Replacing the long-range repulsion in 1-vinylnaphthalene by a short-range lower bound

The molecule is C₁₂H₁₀, with the SMILES C=Cc1cccc2ccccc12. Its 12 carbons, numbered in that order, have one π orbital each, and the 13 bonds are 1–2–…–12, 3–12 and 7–12. The Hamiltonian is H = −Σ tᵢⱼhᵢⱼ + U Σ nᵢ↑nᵢ↓ + Σ Vᵢⱼ(nᵢ − 1)(nⱼ − 1), where hᵢⱼ = Σσ (c†ᵢσ cⱼσ + h.c.) hops along a bond. The hopping tᵢⱼ is 2.6 eV on 1–2, 2.2 eV on 2–3, and 2.4 eV on the other bonds, with U = 11.13 eV. The geometry is idealized as flat, with bonds of 1.4 Å, regular rings, radial bonds from the rings and 120° angles in the chains; 1–2–3–12 is trans. The last sum has each pair of atoms once. At r Å apart, Vᵢⱼ is the Mataga–Nishimoto form U/(1 + Ur/14.4) rounded to 0.01 eV, which at the shortest distances gives 5.35 eV at 1.40 Å, 3.87 eV at 2.425 Å and 3.52 eV at 2.80 Å.

E₀ is the lowest energy of this finite Pariser–Parr–Pople model with 12 π electrons. How much of the repulsion can a short-range model keep, while staying below it as an operator?

Bounds are rounded outwards (lower ones down, upper ones up), and the uniform repulsion W is rounded down. Errors come from the printed numbers.

Up to one-body terms the repulsion is ½Σᵢⱼ Vᵢⱼnᵢnⱼ, with Vᵢᵢ = U. Some of its rows are:
atom 1: 11.13, 5.35, 3.87, 3.52, 2.62, 2.27, 2.34, 1.95, 1.87, 2.09, 2.62, 2.88
atom 2: 5.35, 11.13, 5.35, 3.87, 2.88, 2.62, 2.88, 2.34, 2.27, 2.62, 3.52, 3.87
atom 3: 3.87, 5.35, 11.13, 5.35, 3.87, 3.52, 3.87, 2.88, 2.62, 2.88, 3.87, 5.35
atom 4: 3.52, 3.87, 5.35, 11.13, 5.35, 3.87, 3.52, 2.62, 2.27, 2.34, 2.88, 3.87
atom 5: 2.62, 2.88, 3.87, 5.35, 11.13, 5.35, 3.87, 2.88, 2.34, 2.27, 2.62, 3.52
atom 6: 2.27, 2.62, 3.52, 3.87, 5.35, 11.13, 5.35, 3.87, 2.88, 2.62, 2.88, 3.87

Put xᵢ = nᵢ − 1, so that Σxᵢ = 0; all eigenvalues below are on such neutral vectors. If V − W is positive semidefinite on them, dropping ½x·(V − W)x can only lower the energy. This is Onsager's argument, and it leaves the repulsion W and a one-body potential. The simpler model's ground state, tried in the full H, also gives an upper bound. A uniform on-site W can be as large as V's least eigenvalue, 4.432 eV, whose charge pattern is (0.08, −0.19, 0.41, −0.25, 0.21, −0.24, 0.43, −0.22, 0.18, −0.19, 0.28, −0.50). With W = 4.43 eV, the dropped term's mean in H's numerical ground state is spread over V's eigenvectors as follows.

eigenvalue v | ⟨x²⟩ along it | ½(v − 4.43)⟨x²⟩
4.432 | 0.6449 | 0.001
4.799 | 0.5653 | 0.104
4.989 | 0.5074 | 0.142
5.325 | 0.4583 | 0.205
5.491 | 0.4565 | 0.242
5.906 | 0.4382 | 0.323
7.246 | 0.2379 | 0.335
8.304 | 0.2311 | 0.448
9.044 | 0.1817 | 0.419
12.471 | 0.1024 | 0.412
15.301 | 0.0639 | 0.347

A small semidefinite program then chooses, for each of three ranges, a W that is positive semidefinite on neutral vectors and makes that mean nearly least, and V − W ⪰ 0 is checked exactly after rounding. The longest-ranged W is not shown. The table has each entry where some W isn't 0.

atom or pair | V | W on-site | W up to one bond
1 | 11.13 | 5.88 | 7.65
2 | 11.13 | 4.63 | 6.71
3 | 11.13 | 3.61 | 5.81
4 | 11.13 | 5.09 | 6.11
5 | 11.13 | 3.98 | 7.16
6 | 11.13 | 5.82 | 6.46
7 | 11.13 | 2.99 | 5.48
8 | 11.13 | 5.87 | 6.28
9 | 11.13 | 3.84 | 6.90
10 | 11.13 | 5.28 | 6.32
11 | 11.13 | 4.10 | 6.18
12 | 11.13 | 4.76 | 5.91
1–2 | 5.35 | 0 | 1.59
2–3 | 5.35 | 0 | 0.78
3–4 | 5.35 | 0 | 0.67
3–12 | 5.35 | 0 | 0.72
4–5 | 5.35 | 0 | 1.13
5–6 | 5.35 | 0 | 1.39
6–7 | 5.35 | 0 | 0.62
7–8 | 5.35 | 0 | 0.57
7–12 | 5.35 | 0 | 0.77
8–9 | 5.35 | 0 | 1.26
9–10 | 5.35 | 0 | 1.07
10–11 | 5.35 | 0 | 0.94
11–12 | 5.35 | 0 | 0.74

Each interacting model's energy is certified by Barta's inequality in Lieb's cone of spin-reflection-positive states, in about 14 s. The best determinant found, which breaks spin symmetry with |n↑ − n↓| up to 0.57, gives −21.155 eV, which is 2.842 eV above the last row's upper bound. Errors are measured from that bound, as shares of this correlation energy.

W | largest eigenvalue of V − W | dropped term's mean in H's state | Σ⟨nᵢ↑nᵢ↓⟩ in the simpler model | E₀ ≥ | E₀ ≤ | lower bound's error
none (Hartree) | 15.30 | 11.589 | 3.00 | −38.914 | −20.739 | 525%
uniform on-site | 10.87 | 2.978 | 2.22 | −27.338 | −23.581 | 118%
on-site | 10.61 | 2.634 | 2.18 | −26.954 | −23.622 | 104%
up to one bond | 7.01 | 0.994 | 2.04 | −25.051 | −23.932 | 37%
up to two bonds | 6.00 | 0.501 | 1.99 | −24.522 | −23.971 | 18%
all of V | 0.00 | 0.000 | 1.94 | −23.998 | −23.997 | –

Cutting V off in the fluctuations x, while keeping the one-body potential, isn't safe. Taking U alone or U and the bonds' Vᵢⱼ as W leaves least eigenvalues of −6.70 and −8.58 eV in V − W, and gives energies of about −16.271 and −24.987 eV, the first of which is above E₀.